Ground-state conditions on ⟨X⟩ for the transverse-field Ising ferromagnet on the bilayer deltoidal trihexagonal lattice, J = (−1, −1, −1, −1, −1), h = 4

Spins 1/2 with Pauli matrices X, Y, Z sit on the infinite bilayer deltoidal trihexagonal lattice. Its 2D cell has twelve sites (A1, A2, B1 to B6, C1 to C4), and B3(1,0) is B3 shifted by (1,0) cells. Each cell's 30 bonds form five symmetry classes:
class 1, J₁ = −1: A1–B3, A1–B3(1,0), A1–B4, A1–B4(1,−1), A1–B6, A1–B6(0,−1), A2–B1, A2–B1(1,−1), A2–B2, A2–B2(1,0), A2–B5, A2–B5(0,−1) (in a layer, making separate nets)
class 2, J₂ = −1: B1–C1, B1–C2, B2–C1, B2–C2(0,−1), B3–C3(0,−1), B3–C4, B4–C3, B4–C4, B5–C1(1,0), B5–C2, B6–C3, B6–C4(1,0) (in a layer, making separate nets)
class 3, J₃ = −1: B1–B4, B2–B3, B5–B6 (rungs, making dimers)
class 4, J₄ = −1: A1–A2 (rungs, making dimers)
class 5, J₅ = −1: C1–C4, C2–C3 (rungs, making dimers)
H = Σ J ZᵢZⱼ − h Σ Xᵢ counts each bond once, with h = 4. Bound x(A), the mean of ⟨X⟩ over the A sites, from both sides, for every periodic state that has the least energy per site, e.

Bounds and ranges are rounded outwards (lower ends down, upper ends up). Widths and percentages come from the printed numbers.

Let z₁, z₂, z₃, z₄, z₅ be the means of ⟨ZZ⟩ over each class and x(A), x(B), x(C) those of ⟨X⟩ over each letter's sites. Then e = −z₁ − z₂ − 0.25 z₃ − (1/12)z₄ − (1/6)z₅ − (2/3)x(A) − 2x(B) − (4/3)x(C). A ground state is stationary, ⟨[H, O]⟩ = 0 for any local O. It is also stable, ⟨P†[H, P]⟩ ≥ 0, as no local operator P can lower its energy (Bratteli–Kishimoto–Robinson). Both conditions are linear in the state, so they survive averaging over symmetries.

Call A1 site 0 and its neighbours B3, B4, B6, B3(1,0), B6(0,−1), B4(1,−1), A2 sites 1 to 7. Then
  [H, Z₀]/2i = 4Y₀
  [H, Y₀]/2i = −4Z₀ + X₀Z₁ + X₀Z₂ + X₀Z₃ + X₀Z₄ + X₀Z₅ + X₀Z₆ + X₀Z₇
For P = aZ₀ + ibY₀, stability reads a²(4x(A)) + 2ab(4) + b²(4x(A) + 6z₁ + z₄) ≥ 0 for all real a and b. So x(A) > 0 and, since |⟨ZZ⟩| ≤ 1, the determinant gives 4x(A)² + 7x(A) ≥ 4. That alone proves x(A) ≥ 0.453.
Stationarity of Y₀Z₁, with equivalent strings merged, is
  x(A) + 4⟨Y₀Y₁⟩ − 4z₁ + 2⟨X₀Z₁Z₂⟩ + 2⟨X₀Z₁Z₃⟩ + ⟨X₀Z₁Z₄⟩ + ⟨X₀Z₁Z₇⟩ = 0.

Any state bounds e from above. These repeat a unit along the given cell vectors, perhaps with commuting or disjoint gates on top, so that interval arithmetic can evaluate them on the infinite lattice.
optimized unit | repeated by | e ≤
twelve unentangled spins | (1,0) (0,1) | −4.1246
twelve spins with 30 commuting gates exp(−iθSᶻSᶻ), one a bond, in local axes | (1,0) (0,1) | −4.1836
one 12-site cluster | (1,0) (0,1) | −4.1657
one 12-site cluster joined by three 4-site gates | (1,0) (0,1) | −4.1848

The matrix ⟨P†Q⟩ over any list of operators is positive semidefinite in every state. A ground state averaged over symmetries keeps its energy, so entries can be equated under translations and 24 point operations, and many vanish or coincide by spin symmetries and time reversal. Optimizing over the remaining entries, or moments, is a semidefinite program, whose dual certificate is verified in interval arithmetic. Lists are centred on A1, B1 and C1, with 1 included, and reach is the sum of an operator's sites' distances from the centre, in bonds. This positivity uses X, Y, Z to reach 3 (186+138+96); H's own bond strings to reach 3 (37+27+19); other Pauli strings on bonds to reach 1 (56+40+32). Stability uses X, Y, Z to reach 1 (24+18+15); bond strings to reach 1 (63+45+36). The equations come from those short products O of two listed operators whose commutator needs no new moment. Each row minimizes and maximizes x(A), and also e where no trial energy is assumed.
row | constraints | moments | equations | x(A) | width, of the possible 2 | e | seconds for x(A)
1 | positivity, and e at most the unentangled state's | 1130 | 0 | 0.387 to 0.997 | 31% | ≥ −4.2111 | 4
2 | positivity, and e at most the best trial state's | 1130 | 0 | 0.573 to 0.940 | 18% | ≥ −4.2111 | 4
3 | positivity and stationarity, with no trial state | 1130 | 35 | −0.993 to 0.993 | 99% | −4.2106 to 4.2106 | 4
4 | row 3, and stability for P on one site | 1130 | 35 | 0.651 to 0.956 | 15% | −4.2106 to −4.0076 | 5
5 | row 3, and stability for sums of one-site operators | 1130 | 35 | 0.674 to 0.947 | 14% | −4.2106 to −4.1172 | 4
6 | row 5, with bond strings in those sums | 1413 | 83 | 0.725 to 0.942 | 11% | −4.2091 to −4.1505 | 8
7 | row 6 without stationarity | 1413 | 0 | 0.711 to 0.952 | 12% | −4.2110 to −4.1464 | 7
8 | row 6, and e at most the best trial state's | 1413 | 83 | 0.725 to 0.908 | 9.2% | ≥ −4.2091 | 8
9 | row 8 with longer lists | 2935 | 283 | 0.730 to 0.908 | 8.9% | ≥ −4.2081 | 33

Row 9 takes H's own bond strings to reach 5 (103+77+52) for positivity and X, Y, Z to reach 2 (78+60+42) for stability. The trial energy alone (row 2) leaves a window of 0.367, stability and stationarity alone (row 6) leave 0.217, and together (row 8) they leave 0.183. With no wavefunction at all, the conditions prove e ≤ −4.1505, which beats the unentangled state but not the best one.

The rows' certificates aren't printed. Row 9 gives the best lower bound on e, and a trial state the best upper one. So −4.2081 ≤ e ≤ −4.1848, which is 0.0602 to 0.0835 below the unentangled state's −4.1246. Quantum Monte Carlo on 768 sites at temperature 1/10 gives an uncertified −4.1920 ± 0.0014.
The result is 0.730 ≤ x(A) ≤ 0.908, from row 9. The unentangled state has 0.671, which is ruled out, and the best trial state has 0.756. Row 8 also bounds other symmetry-averaged means:
mean | proved range
z₁ | 0.182 to 0.408
z₂ | 0.164 to 0.307
z₃ | 0.175 to 0.356
ZZ on A1–C3 (2 steps apart) | 0.082 to 0.308
ZZ on A1–B1 (2 steps apart) | 0.093 to 0.377
ZZ on A1–C1 (3 steps apart) | 0.050 to 0.304

At other fields, row 6 needs no trial state to give:
h | x(A) | e | width of e's range, relative to its lower end
1 | 0.144 to 0.898 | −2.6041 to −1.2748 | 51%
2 | 0.301 to 0.899 | −2.9206 to −2.2355 | 23%
3 | 0.489 to 0.914 | −3.4556 to −3.1880 | 7.7%
5 | 0.921 to 0.962 | −5.1368 to −5.1237 | 0.26%
6 | 0.965 to 0.974 | −6.1098 to −6.1045 | 0.087%
8 | 0.984 to 0.986 | −8.0802 to −8.0787 | 0.019%